Moments of a positive wave function for a quadratic-plus-sextic potential in two dimensions

(a) A particle in two dimensions has H = −∇² + V with V = 4r⁶ − 10r² (ħ²/2m = 1). E₀ is its lowest energy. Enclose E₀ by the method of Handy and Bessis, with no trial state.
(b) E₀ is its lowest energy with angular momentum ℓ = 2. The rest is as in (a).

Bounds are rounded outwards (lower ones down, upper ones up). Gaps and percentages come from the rounded numbers as printed.

(a) The ground state has no node, so work among radial states. Here ∇²ψ = ψ″ + ψ′/r, with weight r.

The lowest eigenfunction ψ is positive, so μₙ = (r²ⁿ e^(−r⁴/2), ψ) are moments of a positive measure; set μ₀ = 1. Moving H onto the test function gives Eμₙ = (H(r²ⁿ e^(−r⁴/2)), ψ), which fixes each next moment.

Eμ₀ = −2μ₁ gives μ₁ = −E/2. Now μ₁ ≥ 0, that is E ≤ 0.

Eμ₁ = 6μ₂ − 4μ₀ gives μ₂ = (8 − E²)/12. By Cauchy–Schwarz, μ₀μ₂ − μ₁² ≥ 0, that is 2 − E² ≥ 0. Its real zeros are near −1.4142 and 1.41. It is negative for E ≤ −1.42, so E₀ > −1.42.

Eμ₂ = 14μ₃ − 16μ₁ gives μ₃ = (−E³ − 88E)/168. By Cauchy–Schwarz, μ₁μ₃ − μ₂² ≥ 0, that is −E⁴ + 94E² − 112 ≥ 0. Its real zeros are near −9.63, −1.09863, 1.10 and 9.63. It is negative on [−1.098, 0], so E₀ < −1.098.

Eμ₃ = 22μ₄ − 36μ₂ gives μ₄ = (−E⁴ − 592E² + 4032)/3696. By Cauchy–Schwarz, μ₂μ₄ − μ₃² ≥ 0, that is −E⁶ + 538E⁴ − 36640E² + 56448 ≥ 0. Its real zeros are near −21.4, −8.84, −1.25580, 1.26, 8.84 and 21.4. It is negative on [−1.42, −1.256], so E₀ > −1.256.

So −1.256 ≤ E₀ ≤ −1.098, a gap of 3.2% of the zero-point energy (4.89). Numerically (uncertified) E₀ ≈ −1.1931. On the same scale the lower bounds −1.420 and −1.256 miss it by 4.6% and 1.3%, and the upper bounds 0.000 and −1.098 by 24% and 1.9%.

(b) Writing ψ = r²e^(2iθ)f(r) makes f a radial function in 6 dimensions, with ∇²f = f″ + 5f′/r and weight r⁵.

The lowest eigenfunction f is positive, so μₙ = (r²ⁿ e^(−r⁴/2), f) are moments of a positive measure; set μ₀ = 1. Moving H onto the test function gives Eμₙ = (H(r²ⁿ e^(−r⁴/2)), f), which fixes each next moment.

Eμ₀ = 6μ₁ gives μ₁ = E/6. Now μ₁ ≥ 0, that is E ≥ 0.

Eμ₁ = 14μ₂ − 12μ₀ gives μ₂ = (E² + 72)/84. By Cauchy–Schwarz, μ₀μ₂ − μ₁² ≥ 0, that is 54 − E² ≥ 0. Its real zeros are near −7.35 and 7.3485. It is negative for E ≥ 7.35, so E₀ < 7.35.

Eμ₂ = 22μ₃ − 32μ₁ gives μ₃ = (E³ + 520E)/1848. By Cauchy–Schwarz, μ₁μ₃ − μ₂² ≥ 0, that is −E⁴ + 514E² − 14256 ≥ 0. Its real zeros are near −22.0, −5.42, 5.4240 and 22.0. It is negative on [0, 5.42], so E₀ > 5.42.

So 5.42 ≤ E₀ ≤ 7.35, a gap of 16% of the height above the bottom of the well (12.4). Numerically (uncertified) E₀ ≈ 6.358. On the same scale the lower bounds 0.00 and 5.42 miss it by 51% and 7.6%, and the upper by 8.0%.